Casimir bounds for a Heisenberg magnet on a graph of nine sites and twelve bonds

Site i has spin sᵢ and spin vector Sᵢ (ħ = 1). Enclose the lowest eigenvalue E₀ of
  (a) H = 5S₁·S₂ + 5S₁·S₃ + 5S₂·S₄ + S₂·S₅ + 5S₃·S₄ + S₃·S₅ + 5S₅·S₆ + 5S₅·S₇ + 3S₆·S₈ + 5S₆·S₉ + 3S₇·S₈ + 5S₇·S₉, with spin 1/2 on sites 1, 2, 3, 4, 6, 7, 8 and 9; 3/2 on site 5
  (b) H = S₁·S₂ + S₁·S₃ + S₂·S₄ + S₂·S₅ + S₃·S₄ + S₃·S₅ + S₅·S₆ + S₅·S₇ + S₆·S₈ + S₆·S₉ + S₇·S₈ + S₇·S₉, with all spins 1/2
  (c) H = 4S₁·S₂ + 2S₁·S₃ + 4S₂·S₄ + 3S₂·S₅ + 2S₃·S₄ + 2S₃·S₅ + 3S₅·S₆ + 2S₅·S₇ + 4S₆·S₈ + 4S₆·S₉ + 2S₇·S₈ + 2S₇·S₉, with all spins 1/2

Bounds are rounded outwards (lower ones down, upper ones up). Percentages come from the rounded numbers as printed.

(a) Giving each term its own lowest eigenvalue, E₀ ≥ −42. Larger blocks can do better, and the addition of angular momenta solves some of them.

If the spins of two groups of sites add up to p ≥ q, the scalar product of their spin vectors is at least −q(p + 1). Allowing stars (a site with some of its neighbours), write H as the sum of the left sides in
  4S₁·(S₂ + S₃) ≥ −4·(1/2)·2 = −4
  S₂·(S₁ + S₄ + S₅) ≥ −(1/2)·(7/2) = −7/4
  S₃·(S₁ + S₄ + S₅) ≥ −7/4
  4S₄·(S₂ + S₃) ≥ −4
  2S₆·(S₅ + S₉) ≥ −2·(1/2)·3 = −3
  3S₆·(S₅ + S₈ + S₉) ≥ −3·(1/2)·(7/2) = −21/4
  2S₇·(S₅ + S₉) ≥ −3
  3S₇·(S₅ + S₈ + S₉) ≥ −21/4
The shared terms add up: 4 + 1 = 5 for S₁·S₂, S₁·S₃; 1 + 4 = 5 for S₂·S₄, S₃·S₄; 2 + 3 = 5 for S₅·S₆, S₆·S₉, S₅·S₇, S₇·S₉. So E₀ ≥ −28. Allowing bipartite blocks (two groups with every bond between them) gains nothing.

For an upper bound, take the state with
  S₁ + S₄ (spin 1) and S₂ + S₃ (spin 1) coupled to spin 0, with scalar product −2
  S₅ + S₈ + S₉ (spin 5/2) and S₆ + S₇ (spin 1) coupled to spin 3/2 up, with scalar product −7/2 and ⟨S₅ᶻ⟩ = 63/50, ⟨S₆ᶻ⟩ = ⟨S₇ᶻ⟩ = −3/10, ⟨S₈ᶻ⟩ = ⟨S₉ᶻ⟩ = 21/50
In a group of sites at its largest spin p, Sᵢ acts as sᵢ/p times the group's spin, and an inner bond gives sᵢsⱼ. The moments follow from a rule: if spins p and q are coupled to total spin S with Sᶻ = S, the first has the mean z component [S(S+1) + p(p+1) − q(q+1)]/(2S + 2). A bond between separate factors of the state gives ⟨Sᵢᶻ⟩⟨Sⱼᶻ⟩. This gives ⟨H⟩ = 5·(−1/2) + 5·(−1/2) + 5·(−1/2) + 5·(−1/2) + 5·(−21/20) + 5·(−21/20) + 3·(−7/20) + 5·(−7/20) + 3·(−7/20) + 5·(−7/20) = −261/10 = −26.1.

Hence −28 ≤ E₀ ≤ −26.1, a gap of 7.3% of the trial energy's depth below the spectrum's mean (at 0). Numerically (uncertified) E₀ ≈ −26.6445, so the lower bound has 71% of the slack.

(b) Term by term, E₀ ≥ −9.

Allowing stars, write H as the sum of the left sides in
  S₂·(S₁ + S₄ + S₅) ≥ −(1/2)·(5/2) = −5/4
  S₃·(S₁ + S₄ + S₅) ≥ −5/4
  S₆·(S₅ + S₈ + S₉) ≥ −5/4
  S₇·(S₅ + S₈ + S₉) ≥ −5/4
So E₀ ≥ −5. Allowing bipartite blocks gains nothing.

For an upper bound, take the state with
  S₁ + S₄ (spin 1) and S₂ + S₃ (spin 1) coupled to spin 0, with scalar product −2
  S₅ + S₈ + S₉ (spin 3/2) and S₆ + S₇ (spin 1) coupled to spin 1/2 up, with scalar product −5/2 and ⟨S₅ᶻ⟩ = ⟨S₈ᶻ⟩ = ⟨S₉ᶻ⟩ = 5/18, ⟨S₆ᶻ⟩ = ⟨S₇ᶻ⟩ = −1/6
This gives ⟨H⟩ = −1/2 − 1/2 − 1/2 − 1/2 − 5/12 − 5/12 − 5/12 − 5/12 − 5/12 − 5/12 = −9/2 = −4.5.

Hence −5 ≤ E₀ ≤ −4.5, a gap of 11% of the trial energy's depth below the spectrum's mean (at 0). Numerically E₀ ≈ −4.8287, so the upper bound has 66% of the slack.

(c) Term by term, E₀ ≥ −51/2.

Allowing stars, write H as the sum of the left sides in
  S₂·(S₁ + S₄) ≥ −(1/2)·2 = −1
  3S₂·(S₁ + S₄ + S₅) ≥ −3·(1/2)·(5/2) = −15/4
  2S₃·(S₁ + S₄ + S₅) ≥ −2·(1/2)·(5/2) = −5/2
  S₆·(S₈ + S₉) ≥ −1
  3S₆·(S₅ + S₈ + S₉) ≥ −15/4
  2S₇·(S₅ + S₈ + S₉) ≥ −5/2
Here 1 + 3 = 4 for S₁·S₂, S₂·S₄, S₆·S₈, S₆·S₉. So E₀ ≥ −29/2 = −14.5. Allowing bipartite blocks gains nothing.

For an upper bound, take the state with
  S₁ + S₄ + S₅ (spin 3/2) and S₂ + S₃ (spin 1) coupled to spin 1/2 up, with scalar product −5/2 and ⟨S₁ᶻ⟩ = ⟨S₄ᶻ⟩ = ⟨S₅ᶻ⟩ = 5/18, ⟨S₂ᶻ⟩ = ⟨S₃ᶻ⟩ = −1/6
  S₈ + S₉ (spin 1) and S₆ + S₇ (spin 1) coupled to spin 0, with scalar product −2
This gives ⟨H⟩ = 4·(−5/12) + 2·(−5/12) + 4·(−5/12) + 3·(−5/12) + 2·(−5/12) + 2·(−5/12) + 4·(−1/2) + 4·(−1/2) + 2·(−1/2) + 2·(−1/2) = −157/12 ≤ −13.0833.

Hence −14.5 ≤ E₀ ≤ −13.0833, a gap of 11% of the trial energy's depth below the spectrum's mean (at 0). Numerically E₀ ≈ −13.8941, so the upper bound has 57% of the slack.